Anisotropic two-photon Rabi model with a Stark term and a Kerr term: lowest level of a sector

A doublet (σz = ±1, σ₊ = σ₋† = |↑⟩⟨↓|) couples to an untruncated oscillator a. In units of a's quantum,
H = a†a + 2.5σz + 0.25σz a†a + 0.2a†²a² + 0.4(a²σ₊ + a†²σ₋) + 0.25(a†²σ₊ + a²σ₋).
Enclose the lowest energy E among the states that H connects to |0,↓⟩ (no quanta).

Bounds are rounded outwards (lower ones down, upper ones up). Gaps, misses and percentage errors come from the printed numbers.

a²σ₊ annihilates |0,↓⟩, and a†²σ₊ and a†²σ₋ alternately generate |0,↓⟩, |2,↑⟩, |4,↓⟩, |6,↑⟩, |8,↓⟩, …. In this chain d(n) = ⟨n|H|n⟩ and β(n) = ⟨n−1|H|n⟩², counting sites from 0.
|4j,↓⟩: d(2j) = 4j − 2.5 − 0.25(4j) + 0.2(4j)(4j−1) = 3.2j² + 2.2j − 2.5, β(2j) = 0.16(4j)(4j−1).
|4j+2,↑⟩: d(2j+1) = (4j+2) + 2.5 + 0.25(4j+2) + 0.2(4j+2)(4j+1) = 3.2j² + 7.4j + 5.4, β(2j+1) = 0.0625(4j+2)(4j+1).
Thus d = −2.5, 5.4, 2.9, 16, 14.7, 33, 32.9, 56.4, … and β = 0, 0.125, 1.92, 1.875, 8.96, 5.625, 21.12, 11.375, ….

For any weight q > 0, a link can lower the energy by at most qψ(n)² + (β/q)ψ(n−1)², by a completed square. So H ≥ diag R, with R(n) = d(n) − q(n) − β(n+1)/q(n+1) and q(0) = 0. The weights q(2j) = 4j and q(2j+1) = 2.5(4j+2) give
R(2j) = 3.2j² + 2.2j − 2.5 − 4j − 0.025(4j+1) = 3.2j² − 1.9j − 2.525,
R(2j+1) = 3.2j² + 7.4j + 5.4 − 2.5(4j+2) − 0.16(4j+3) = 3.2j² − 3.24j − 0.08.
So R = −2.525, −0.08, −1.225, −0.12, 6.475, … and E ≥ R(0) = −2.525.

Now keep sites 0 to 3 exact. For the tail, q(2j) = 1.25(4j) and q(2j+1) = 1.25(4j+2) give
R(2j) = 3.2j² + 2.2j − 2.5 − 1.25(4j) − 0.05(4j+1) = 3.2j² − 3j − 2.55,
R(2j+1) = 3.2j² + 7.4j + 5.4 − 1.25(4j+2) − 0.128(4j+3) = 3.2j² + 1.888j + 2.516.
Beyond site 3, R(n) ≥ R(4) = 4.25 ≥ x = −2.5167, so there the pivots of H − x, eliminated inwards by p(n) = d(n) − x − β(n+1)/p(n+1), are at least q(n). From q(4) = 10, rounding down:
p(3): 18.5167 − 8.96/10 → 17.6207
p(2): 5.4167 − 1.875/17.6207 → 5.3102
p(1): 7.9167 − 1.92/5.3102 → 7.5551
p(0): 0.0167 − 0.125/7.5551 → 0.0001
All are positive, so E ≥ −2.5167. The state ψ = (100, −5, 1) has Σψ² = 10026 and Σdψ² = −25000 + 135 + 2.9 = −24862.1, and the links subtract 2(500√0.125 + 5√1.92) ≥ 367.4, so ⟨H⟩ ≤ (−24862.1 − 367.4)/10026 ≤ −2.5164.

The coupling lowers the level by S = d(0) − E ≈ 0.0165. Each row is a separate certificate, whose pivots keep more digits than the worked ones.
last site kept | lower (pivots) | upper (chain cut there) | gap/S | time
1 | −2.51660 | −2.51579 | 0.049 | 4 ms
2 | −2.516568 | −2.516529 | 0.0024 | 3 ms
3 | −2.51654540 | −2.51654462 | 4.7e-5 | 3 ms
4 | −2.516545076 | −2.516545063 | 7.9e-7 | 2 ms

The bound −2.525 misses by 51% of S, of which 65% is ⟨R⟩ − R(0) and 35% the dropped squares. Uncertified, ⟨a†a⟩ ≈ 0.00497 and ⟨σz⟩ ≈ −0.996.

Second-order perturbation theory about site 0 gives −2.5 − 0.125/7.9 ≈ −2.5158228, which is too high by 4.4% of S. Fourth order adds (0.125/7.9²)(0.125/7.9 − 1.92/5.4) ≈ −0.0006804, and the sum, −2.5165032, is too high by 0.25% of S. Without the odd links (rotating-wave approximation) the lowest level is the unpaired |0,↓⟩, at −2.5, which is too high by 100% of S.

With the couplings scaled by λ, new round weights, and the miss and S taken from each row's upper bound:
λ | bound from the least R | E | its miss/S
0.25 | −2.503125 | [−2.500992, −2.500991] | 215%
0.5 | −2.50625 | [−2.50400, −2.50399] | 57%
1.5 | −2.5563 | [−2.5396, −2.5395] | 43%
2 | −2.6000 | [−2.5776, −2.5775] | 29%
3 | −2.950 | [−2.764, −2.763] | 71%